Ground-state conditions on ⟨X⟩ for the transverse-field Ising ferromagnet on a bond-depleted body-centred cubic lattice, J = (−0.4, −0.6, −0.6, −1), h = 3

Spins 1/2 with Pauli matrices X, Y, Z sit on an infinite body-centred cubic lattice with 1/4 of its bonds removed. Its 3D cell has three sites (A, B1, B2), and B2(1,1,0) is B2 shifted by (1,1,0) cells. Each cell's nine bonds form four symmetry classes:
class 1, J₁ = −0.4: A–B1, A–B2(1,1,0) (making three-site paths)
class 2, J₂ = −0.6: A–B1(1,0,0), A–B1(0,1,0), A–B2(1,0,0), A–B2(0,1,0) (making one-dimensional strands)
class 3, J₃ = −0.6: B1–B2(0,0,1) (making dimers)
class 4, J₄ = −1: A–B1(1,1,0), A–B2 (making three-site paths)
H = Σ J ZᵢZⱼ − h Σ Xᵢ counts each bond once, with h = 3. Bound x(B), the mean of ⟨X⟩ over the B sites, from both sides, for every periodic state that has the least energy per site, e.

Bounds and ranges are rounded outwards (lower ends down, upper ends up). Widths and percentages come from the printed numbers.

Let z₁, z₂, z₃, z₄ be the means of ⟨ZZ⟩ over each class and x(A), x(B) those of ⟨X⟩ over each letter's sites. Then e = −(4/15)z₁ − 0.8 z₂ − 0.2 z₃ − (2/3)z₄ − x(A) − 2x(B). A ground state is stationary, ⟨[H, O]⟩ = 0 for any local O. It is also stable, ⟨P†[H, P]⟩ ≥ 0, as no local operator P can lower its energy (Bratteli–Kishimoto–Robinson). Both conditions are linear in the state, so they survive averaging over symmetries.

Call B1 site 0 and its neighbours A, A(−1,0,0), A(0,−1,0), B2(0,0,1), A(−1,−1,0) sites 1 to 5. Then
  [H, Z₀]/2i = 3Y₀
  [H, Y₀]/2i = −3Z₀ + 0.4 X₀Z₁ + 0.6 X₀Z₂ + 0.6 X₀Z₃ + 0.6 X₀Z₄ + X₀Z₅
For P = aZ₀ + ibY₀, stability reads a²(3x(B)) + 2ab(3) + b²(3x(B) + 0.4 z₁ + 1.2 z₂ + 0.6 z₃ + z₄) ≥ 0 for all real a and b. So x(B) > 0 and, since |⟨ZZ⟩| ≤ 1, the determinant gives 3x(B)² + 3.2 x(B) ≥ 3. That alone proves x(B) ≥ 0.600.
Stationarity of Y₀Z₁, with equivalent strings merged, is
  0.4 x(B) + 3⟨Y₀Y₁⟩ − 3z₁ + 1.2 ⟨X₀Z₁Z₂⟩ + 0.6 ⟨X₀Z₁Z₄⟩ + ⟨X₀Z₁Z₅⟩ = 0.

Any state bounds e from above. These repeat a unit along the given cell vectors, perhaps with commuting or disjoint gates on top, so that interval arithmetic can evaluate them on the infinite lattice.
optimized unit | repeated by | e ≤
three unentangled spins | (1,0,0) (0,1,0) (0,0,1) | −3.1147
three spins with 9 commuting gates exp(−iθSᶻSᶻ), one a bond, in local axes | (1,0,0) (0,1,0) (0,0,1) | −3.1498
one 15-site cluster | (1,1,−1) (1,0,1) (1,−2,0) | −3.1386
one 15-site cluster joined by three 4-site and one 3-site gate | (2,0,−1) (1,2,0) (0,1,−1) | −3.1474

The matrix ⟨P†Q⟩ over any list of operators is positive semidefinite in every state. A ground state averaged over symmetries keeps its energy, so entries can be equated under translations and 4 point operations, and many vanish or coincide by spin symmetries and time reversal. Optimizing over the remaining entries, or moments, is a semidefinite program, whose dual certificate is verified in interval arithmetic. Lists are centred on A and B1, with 1 included, and reach is the sum of an operator's sites' distances from the centre, in bonds. This positivity uses X, Y, Z to reach 1 (27+18); H's own bond strings to reach 3 (40+37); other Pauli strings on bonds to reach 1 (64+40). Stability uses X, Y, Z to reach 1 (27+18); bond strings to reach 1 (72+45). The equations come from those short products O of two listed operators whose commutator needs no new moment. Each row minimizes and maximizes x(B), and also e where no trial energy is assumed.
row | constraints | moments | equations | x(B) | width, of the possible 2 | e | seconds for x(B)
1 | positivity, and e at most the unentangled state's | 697 | 0 | 0.628 to 0.989 | 18% | ≥ −3.2311 | 0.7
2 | positivity, and e at most the best trial state's | 697 | 0 | 0.672 to 0.978 | 15% | ≥ −3.2311 | 0.8
3 | positivity and stationarity, with no trial state | 697 | 7 | −0.995 to 0.995 | 99.5% | −3.2305 to 3.2305 | 0.6
4 | row 3, and stability for P on one site | 697 | 7 | 0.772 to 0.985 | 11% | −3.2305 to −3.0016 | 0.8
5 | row 3, and stability for sums of one-site operators | 768 | 27 | 0.793 to 0.974 | 9.1% | −3.2144 to −3.0858 | 1
6 | row 5, with bond strings in those sums | 1448 | 117 | 0.821 to 0.973 | 7.6% | −3.2036 to −3.1074 | 5
7 | row 6 without stationarity | 1448 | 0 | 0.818 to 0.975 | 7.9% | −3.2058 to −3.1033 | 5
8 | row 6, and e at most the best trial state's | 1448 | 117 | 0.821 to 0.951 | 6.5% | ≥ −3.2036 | 5
9 | row 8 with longer lists | 3566 | 117 | 0.828 to 0.933 | 5.3% | ≥ −3.1789 | 53

Row 9 takes X, Y, Z to reach 2 (75+81); H's own bond strings to reach 5 (112+122) for positivity. The trial energy alone (row 2) leaves a window of 0.306, stability and stationarity alone (row 6) leave 0.152, and together (row 8) they leave 0.13. With no wavefunction at all, the conditions prove e ≤ −3.1074, which is weaker than even the unentangled state.

The rows' certificates aren't printed. Row 9 gives the best lower bound on e, and a trial state the best upper one. So −3.1789 ≤ e ≤ −3.1498, which is 0.0351 to 0.0642 below the unentangled state's −3.1147. Quantum Monte Carlo on 1152 sites at temperature 1/10 gives an uncertified −3.1541 ± 0.0007, 85% of the way from the lower bound to the upper.
The result is 0.828 ≤ x(B) ≤ 0.933, from row 9. The unentangled state has 0.803, which is ruled out, and the best trial state has 0.843. Row 8 also bounds other symmetry-averaged means:
mean | proved range
z₁ | 0.086 to 0.404
z₂ | 0.140 to 0.414
z₃ | −0.008 to 0.361
ZZ on A–A(1,0,0) (2 steps apart) | 0.052 to 0.479
ZZ on A–B2(0,0,1) (2 steps apart) | −0.162 to 0.401

At other fields, row 6 needs no trial state to give:
h | x(B) | e | width of e's range, relative to its lower end
1 | 0.306 to 0.872 | −2.0699 to −1.1893 | 43%
2 | 0.585 to 0.946 | −2.4876 to −2.1449 | 14%
4 | 0.947 to 0.984 | −4.1132 to −4.0832 | 0.73%
5 | 0.978 to 0.990 | −5.0807 to −5.0674 | 0.26%
7 | 0.992 to 0.995 | −7.0530 to −7.0486 | 0.062%